Handy–Bessis bounds for the well x⁶ + 0.5x⁴ + 2x² + 10x

A particle on the whole line has H = ½p² + V, with V = x⁶ + 0.5x⁴ + 2x² + 10x and ħ = m = 1. Bound the lowest level, E₀.

Bounds, including derived ones, are rounded outwards (lower ones down, upper ones up). Widths come from the printed numbers.

The lowest state has no node, so μₜ = ∫xᵗψ dx are the moments of a positive measure. For a test function h, (H − E)h = R with
  R = −0.5h″ + (x⁶ + 0.5x⁴ + 2x² + 10x − E)h.
At E = E₀, ∫Rψ dx = 0. Taking h = xᵗ gives
  μₜ₊₆ + 0.5μₜ₊₄ + 2μₜ₊₂ + 10μₜ₊₁ − Eμₜ − 0.5t(t − 1)μₜ₋₂ = 0
With μ₀ = 1, in terms of E, μ₁, μ₂, μ₃, μ₄ and μ₅,
  μ₆ = E − 10μ₁ − 2μ₂ − 0.5μ₄
  μ₇ = Eμ₁ − 10μ₂ − 2μ₃ − 0.5μ₅
  μ₈ = 1 − 0.5E + 5μ₁ + μ₂ + Eμ₂ − 10μ₃ − 1.75μ₄
  μ₉ = 3μ₁ − 0.5Eμ₁ + 5μ₂ + μ₃ + Eμ₃ − 10μ₄ − 1.75μ₅

Their Hankel matrix must be positive. For instance,
  μ₄μ₆ − μ₅² = Eμ₄ − 10μ₁μ₄ − 2μ₂μ₄ − 0.5μ₄² − μ₅² ≥ 0
Where that fails, some h has R > 0, which the integral above forbids at E₀. At E = −5.4,
  h = x⁴ + 3x³ + x² − 1.6x + 1.1
  h″ = 12x² + 18x + 2
  R = x¹⁰ + 3x⁹ + 1.5x⁸ − 0.1x⁷ + 3.6x⁶ + 15.2x⁵ + 37.95x⁴ + 23x³ − 14.4x² − 6.64x + 4.94
R is positive, with minimum 0.095 at x ≈ −0.964. As h > 0 too, the local energy E + R/h exceeds E, and E₀ > −5.4 (Barta).
At E = −1,
  h = x⁶ + 5x⁵ + 6x⁴ − 2.5x³ − 2x² + 5x
  h″ = 30x⁴ + 100x³ + 72x² − 15x − 4
  R = x¹² + 5x¹¹ + 6.5x¹⁰ + 3x⁸ + 23.75x⁷ + 62x⁶ + 62.5x⁵ − 38x⁴ − 62.5x³ + 12x² + 12.5x + 2
R is positive, with minimum 0.20 at x ≈ −1.37. Here h changes sign at x ≈ −1.46 and 0. Kept only where h < 0, so that hR < 0, the test function is a trial state of energy below E, so E₀ < −1.
The table has the best bounds found as more moments are used, each with an exactly checked h. Diagonalization guides the search for E. The interval's width is relative to the first excitation energy, E₁ − E₀ ≈ 5.00.

moments up to | matrix size | E₀ | width | seconds
x⁶ | 4 | ≥ −6.6 | — | 0.02
x⁸ | 5 | ≥ −6.6 | — | 0.02
x¹⁰ | 6 | ≥ −5.0 | — | 0.03
x¹² | 7 | [−4.6, −1.8] | 0.56 | 0.03
x¹⁴ | 8 | [−4.3, −3.42] | 0.18 | 0.04
x¹⁶ | 9 | [−3.86, −3.46] | 0.080 | 0.05
x²⁰ | 11 | [−3.799, −3.743] | 0.011 | 0.06
x²⁴ | 13 | [−3.770, −3.7612] | 0.0018 | 0.09
x²⁸ | 15 | [−3.76441, −3.7633] | 2.2×10⁻⁴ | 0.1
x³² | 17 | [−3.76422, −3.76406] | 3.2×10⁻⁵ | 0.2
x⁴⁰ | 21 | [−3.7641294, −3.7641268] | 5.2×10⁻⁷ | 0.3

Any positive factor may multiply both the measure and the test function, which changes the recursion. With moments up to x¹⁶, and factors scaled to the diagonalized state's size:

factor | E₀ | width
exp(−0.14x²) | [−3.87, −3.53] | 0.068
exp(−0.3x²) | [−3.88, −3.61] | 0.054
exp(−x²) | [−3.85, −3.716] | 0.027
exp(−0.06x⁴) | [−3.82, −3.62] | 0.040
exp(−0.16x⁴) | [−3.779, −3.733] | 0.0092
exp(−0.4x⁴) | ≤ −0.2 | —

With the factor exp(−0.16x⁴),
  R = −0.5h″ + 0.64x³h′ + (0.7952x⁶ + 0.5x⁴ + 2.96x² + 10x − E)h
  0.7952μₜ₊₆ + 0.5μₜ₊₄ + 0.08(8t + 37)μₜ₊₂ + 10μₜ₊₁ − Eμₜ − 0.5t(t − 1)μₜ₋₂ = 0
At E = −5,
  h = x⁴ + 5x³ + 6x² − x + 1.5
  h′ = 4x³ + 15x² + 12x − 1
  h″ = 12x² + 30x + 12
  R = 0.7952x¹⁰ + 3.976x⁹ + 5.2712x⁸ + 1.7048x⁷ + 9.7128x⁶ + 33.9x⁵ + 81.19x⁴ + 81.4x³ + 18.44x² − 5x + 1.5
R is positive, with minimum 0.18 at x ≈ −0.879. Also h > 0, so E₀ > −5.
At E = −3.72,
  h = x⁸ + 3x⁷ − 0.2x⁶ − 4x⁵ + 3.8x⁴ + 1.95x³ − 4.5x² + 4.62x − 1.198
  h′ = 8x⁷ + 21x⁶ − 1.2x⁵ − 20x⁴ + 15.2x³ + 5.85x² − 9x + 4.62
  h″ = 56x⁶ + 126x⁵ − 6x⁴ − 80x³ + 45.6x² + 11.7x − 9
  R = 0.7952x¹⁴ + 2.3856x¹³ + 0.34096x¹² − 1.6808x¹¹ + 11.00176x¹⁰ + 31.87064x⁹ + 30.6816x⁸ − 10.831176x⁷ − 50.9706496x⁶ − 28.054x⁵ + 16.957x⁴ + 18.886x³ + 3.11392x² − 0.6436x + 0.04344
R is positive, with minimum 0.0040 at x ≈ −1.10. Here h changes sign at x ≈ −1.82 and 0.354, so E₀ < −3.72.

moments up to | E₀ with this factor | width | seconds
x⁶ | ≥ −5.9 | — | 0.01
x⁸ | [−5.7, 10.9] | 3.3 | 0.03
x¹⁰ | [−4.6, −1.7] | 0.58 | 0.03
x¹² | [−3.94, −3.1] | 0.17 | 0.04
x¹⁴ | [−3.91, −3.731] | 0.036 | 0.05
x¹⁶ | [−3.779, −3.733] | 0.0092 | 0.05
x²⁰ | [−3.7657, −3.7636] | 4.2×10⁻⁴ | 0.06
x²⁴ | [−3.764172, −3.76397] | 4.0×10⁻⁵ | 0.1
x²⁸ | [−3.7641333, −3.764123] | 2.1×10⁻⁶ | 0.1
x³² | [−3.76412897, −3.76412852] | 9.0×10⁻⁸ | 0.2

E₀ is concave in the coefficient of x² in V, with slope ⟨x²⟩. The same method gives E₀ ≥ −3.9903455 at 1.7 and E₀ ≥ −3.5456168 at 2.3. The chords to E₀ ≤ −3.76412852 at 2 put ⟨x²⟩ in [0.728, 0.755], and diagonalization gives 0.741.

Let E* be the lowest level for V = x⁶ + 0.5x⁴ + 2x² + 5x. With test functions exp(−0.16x⁴) h,
  R = −0.5h″ + 0.64x³h′ + (0.7952x⁶ + 0.5x⁴ + 2.96x² + 5x − E)h
  0.7952μₜ₊₆ + 0.5μₜ₊₄ + 0.08(8t + 37)μₜ₊₂ + 5μₜ₊₁ − Eμₜ − 0.5t(t − 1)μₜ₋₂ = 0
  μ₆ = (1250E − 6250μ₁ − 3700μ₂ − 625μ₄)/994
  μ₇ = (1250Eμ₁ − 6250μ₂ − 4500μ₃ − 625μ₅)/994
  μ₈ = (1242500 − 781250E + 3906250μ₁ + 2312500μ₂ + 1242500Eμ₂ − 6212500μ₃ − 4877575μ₄)/988036
At E = −0.6,
  h = x⁶ − 3x⁵ − 2x⁴ + 20x³ + 3x² − 20.5x + 14.5
  h′ = 6x⁵ − 15x⁴ − 8x³ + 60x² + 6x − 20.5
  h″ = 30x⁴ − 60x³ − 24x² + 120x + 6
  R = 0.7952x¹² − 2.3856x¹¹ − 1.0904x¹⁰ + 14.404x⁹ + 8.1856x⁸ − 19.7816x⁷ − 12.4096x⁶ + 75.55x⁵ + 103.77x⁴ − 16.8x³ − 45.78x² + 0.2x + 5.7
R is positive, with minimum 0.19 at x ≈ −0.558. Also h > 0, so E* > −0.6.
At E = 0.2,
  h = x⁶ + 4x⁵ + x⁴ − 10x³ + 11x − 3.8
  h′ = 6x⁵ + 20x⁴ + 4x³ − 30x² + 11
  h″ = 30x⁴ + 80x³ + 12x² − 60x
  R = 0.7952x¹² + 3.1808x¹¹ + 1.2952x¹⁰ − 5.952x⁹ + 7.3x⁸ + 33.3872x⁷ + 22.29824x⁶ − 39.1x⁵ − 67.1x⁴ + 1.6x³ + 37.752x² + 8.8x + 0.76
R is positive, with minimum 0.14 at x ≈ −1.14. Here h changes sign at x ≈ −1.53 and 0.396, so E* < 0.2.
Moments up to x³² put E* in [−0.3278980, −0.3278968], and E* − E₀ in [3.43623052, 3.43623217].